A pentagon in the magnetic field B = 2

The vertices are (0, 0), (4, 0), (3, 4), (2, 4) and (0, 3). Bound the lowest eigenvalue λ₁ of the continuum (−i∇ − A)², with curl A = B and hard walls.

Bounds, including that on |A|, are rounded outwards (lower ones down, upper ones up). Percentages come from the printed bounds.

The flux is 2×13/2π = 4.14 quanta. Take A = B(−0.5y + 0.8, 0.5x − 1).

corner | A/B | squared
(0, 0) | (0.8, −1) | 1.64
(4, 0) | (0.8, 1) | 1.64
(3, 4) | (−1.2, 0.5) | 1.69
(2, 4) | (−1.2, 0) | 1.44
(0, 3) | (−0.7, −1) | 1.49

So |A| ≤ 1.3B, and by the triangle inequality no √λₙ moves faster than 1.3 per unit of B. If the bound so carried for level n exceeds Ritz value n − 1, Lehmann–Goerisch restores tight lower bounds below n. Each step thus spends at least one level. At B = 0, where Lehmann–Goerisch starts the chain from Liu's bound on a higher level, 1.5296 ≤ λ₁ ≤ 1.5297. Each row carries one bound to the next field, checks it against the Ritz value below it, and encloses λ₁ there.

at the old B | new B | carried bound | Ritz | λ₁
λ₃₅ ≥ 40.38 | 0.02 | (√40.38 − 0.026)² ≥ 40.05 | λ₃₄ ≤ 38.90 | 1.529 to 1.530
λ₃₂ ≥ 37.00 | 0.04 | (√37.00 − 0.026)² ≥ 36.68 | λ₃₁ ≤ 36.00 | 1.529 to 1.530
λ₃₀ ≥ 34.60 | 0.06 | (√34.60 − 0.026)² ≥ 34.29 | λ₂₉ ≤ 33.14 | 1.530 to 1.531
λ₂₆ ≥ 31.14 | 0.12 | (√31.14 − 0.078)² ≥ 30.27 | λ₂₅ ≤ 29.41 | 1.532 to 1.533
λ₂₅ ≥ 29.13 | 0.16 | (√29.13 − 0.052)² ≥ 28.57 | λ₂₄ ≤ 28.04 | 1.534 to 1.535
λ₂₄ ≥ 27.82 | 0.18 | (√27.82 − 0.026)² ≥ 27.54 | λ₂₃ ≤ 27.03 | 1.536 to 1.537
λ₂₂ ≥ 26.52 | 0.28 | (√26.52 − 0.13)² ≥ 25.19 | λ₂₁ ≤ 24.72 | 1.545 to 1.546
λ₂₀ ≥ 23.98 | 0.32 | (√23.98 − 0.052)² ≥ 23.47 | λ₁₉ ≤ 23.27 | 1.550 to 1.551
λ₁₉ ≥ 23.08 | 0.4 | (√23.08 − 0.104)² ≥ 22.09 | λ₁₈ ≤ 21.93 | 1.562 to 1.563
λ₁₈ ≥ 21.72 | 0.48 | (√21.72 − 0.104)² ≥ 20.76 | λ₁₇ ≤ 20.56 | 1.576 to 1.577
λ₁₇ ≥ 20.45 | 0.52 | (√20.45 − 0.052)² ≥ 19.98 | λ₁₆ ≤ 19.70 | 1.585 to 1.586
λ₁₆ ≥ 19.64 | 0.64 | (√19.64 − 0.156)² ≥ 18.28 | λ₁₅ ≤ 18.16 | 1.613 to 1.614
λ₁₄ ≥ 17.59 | 0.7 | (√17.59 − 0.078)² ≥ 16.94 | λ₁₃ ≤ 16.67 | 1.629 to 1.630
λ₁₃ ≥ 16.63 | 0.84 | (√16.63 − 0.182)² ≥ 15.17 | λ₁₂ ≤ 14.95 | 1.672 to 1.673
λ₁₂ ≥ 14.91 | 0.9 | (√14.91 − 0.078)² ≥ 14.31 | λ₁₁ ≤ 14.11 | 1.693 to 1.694
λ₁₁ ≥ 14.09 | 1.02 | (√14.09 − 0.156)² ≥ 12.94 | λ₁₀ ≤ 12.74 | 1.739 to 1.740
λ₁₀ ≥ 12.71 | 1.08 | (√12.71 − 0.078)² ≥ 12.15 | λ₉ ≤ 12.07 | 1.764 to 1.765
λ₉ ≥ 12.01 | 1.26 | (√12.01 − 0.234)² ≥ 10.44 | λ₈ ≤ 10.39 | 1.846 to 1.847
λ₈ ≥ 10.35 | 1.34 | (√10.35 − 0.104)² ≥ 9.691 | λ₇ ≤ 9.582 | 1.886 to 1.887
λ₇ ≥ 9.566 | 1.48 | (√9.566 − 0.182)² ≥ 8.473 | λ₆ ≤ 8.308 | 1.961 to 1.962
λ₆ ≥ 8.300 | 1.66 | (√8.300 − 0.234)² ≥ 7.006 | λ₅ ≤ 6.860 | 2.066 to 2.067
λ₅ ≥ 6.854 | 1.76 | (√6.854 − 0.13)² ≥ 6.190 | λ₄ ≤ 6.073 | 2.129 to 2.130
λ₄ ≥ 6.067 | 2 | (√6.067 − 0.312)² ≥ 4.627 | λ₃ ≤ 4.342 | 2.29094 to 2.29097

After 23 steps with 576 quintic functions (5.7 s), 2.29094 ≤ λ₁ ≤ 2.29097, a width of 0.0039% of the magnetic shift, which is about 2.29097 − 1.5296 = 0.76137. Also 3.065 ≤ λ₂ ≤ 3.066 and 4.340 ≤ λ₃ ≤ 4.342. The Landau bound λ₁ ≥ B reaches 87% of λ₁, and the diamagnetic bound, which is the field-free 1.5296, reaches 67%. Uncertified, the field-free state has the position covariance C ≈ [0.399, −0.003; −0.003, 0.454], so its shift B² det C/tr C ≈ 0.849 in the best linear gauge is 1.12 times the true one.